Two qubits with YY coupling, and one mode with transverse coupling

With Pauli matrices X, Y, Z and an untruncated oscillator a, in units of a's quantum,
H = 0.5(Z₁ + Z₂) + Y₁Y₂ + a†a + 0.6X₁(a + a†).
Bound the ground energy E from below, by sums of squares and by constraints on the ground state's moments.

Bounds are rounded outwards (lower ones down, upper ones up). Gaps and percentages come from the printed numbers.

H is real and commutes with Z₁Z₂(−1)^(a†a). A Ritz state with up to 8 quanta gives E ≤ −1.55462141, which is S ≈ 0.140 below the uncoupled level at −1.4142. Dropping the square A†A with A = 0.6X₁ + a leaves −0.36 + 0.5(Z₁ + Z₂) + Y₁Y₂, so E ≥ −1.7743, a gap of 1.6 S.

Any other squares A†A may be dropped too, if what remains acts on the qubits alone. Letting A combine a, a† and qubit operators of the same symmetry gives −1.5639, closing 96% of that gap. Further terms in A, the best pair first, with the runners-up in brackets:
Z₂a and Z₂a†: −1.554645, 99.99% closed (in their place, the pair with Z₁Z₂a would reach about −1.555390 and that with Z₁a −1.555601).

Pruned and rounded, such a certificate is H = R + Σ Qᵢⱼvᵢ†vⱼ, with Q positive semidefinite and given by its lower triangle:
v = (X₁, iY₁, Z₁X₂, iZ₁Y₂, a, a†),
Q = [0.63; −0.265, 0.142; −0.117, 0.039, 0.09; 0.461, −0.195, −0.149, 0.402; 0.426, −0.094, 0.049, 0.152, 0.928; 0.174, −0.094, −0.049, 0.152, 0, 0.072].
Expanding reproduces H's terms with oscillators, here up to adjoints:
X₁a: 0.426 + 0.174 = 0.6
a†a: 0.928 + 0.072 = 1
iY₁a: 0.094 − 0.094 = 0
Z₁X₂a: 0.049 − 0.049 = 0
iZ₁Y₂a: −0.152 + 0.152 = 0
What remains is R = −1.336 − 0.03Z₁ + 0.202Z₂ − 0.078(X₁X₂ − Y₁Y₂), whose lowest eigenvalue gives E ≥ −1.569. This short version closes 93% of the first gap.

Allowing every A that is linear in the oscillator is the same as minimizing ⟨H⟩ over moments of degree 2 with all ⟨A†A⟩ ≥ 0, and gives −1.5546225. An eigenstate also has ⟨[H, O]⟩ = 0.
A ground state has ⟨O†[H, O]⟩ ≥ 0 as well, since O cannot lower its energy. One case limits the fourth moment:
O = a²: ⟨1.2X₁a†²a + 2a†²a²⟩ ≤ 0.

In the table O runs over the products whose commutator fits the degree, and ⟨Oᵢ†[H, Oⱼ]⟩ is a positive matrix.
constraints | moments | lower bound | gap/S | time
degree 2: squares | 27 | −1.5546225 | 7.8e-6 | 10 ms
and [H, O] | 27 | −1.55462154 | 9.3e-7 | 10 ms
and O†[H, O] | 27 | −1.55462144 | 2.1e-7 | 30 ms
degree 4: squares alone | 65 | −1.5546225 | 7.8e-6 | 20 ms
and O†[H, O] for O = a² | 65 | −1.55462144 | 2.1e-7 | 20 ms
and [H, O] | 65 | −1.55462142* | 7.1e-8 | 30 ms
and O†[H, O] | 65 | −1.55462142* | 7.1e-8 | 70 ms
*Proved, but the solver was too inaccurate to tell whether these constraints give more.
Squares of degree 4 alone gain nothing, as their quartic terms cannot cancel. The solver's residuals are bounded with the ground state's ‖aᵏψ‖ ≤ 0.6ᵏ, which follows from taking those powers for O. Maximizing ⟨H⟩ under the last row's constraints gives E ≤ −1.5546214 with no trial state.

With ⟨H⟩ held below the Ritz bound, the sixth row encloses these moments of the equal mixture of ground states:
moment | first row's optimum (uncertified) | proved
⟨Z₁⟩ | −0.631 | [−0.6315, −0.6314]
⟨Z₂⟩ | −0.755 | [−0.7548, −0.7547]
⟨Y₁Y₂⟩ | −0.635 | [−0.6354, −0.6353]
⟨X₁a⟩ | −0.259 | [−0.2586, −0.2585]
⟨a²⟩ | 0.155 | [0.1551, 0.1552]
⟨a†a⟩ | 0.084 | [0.0841, 0.0842]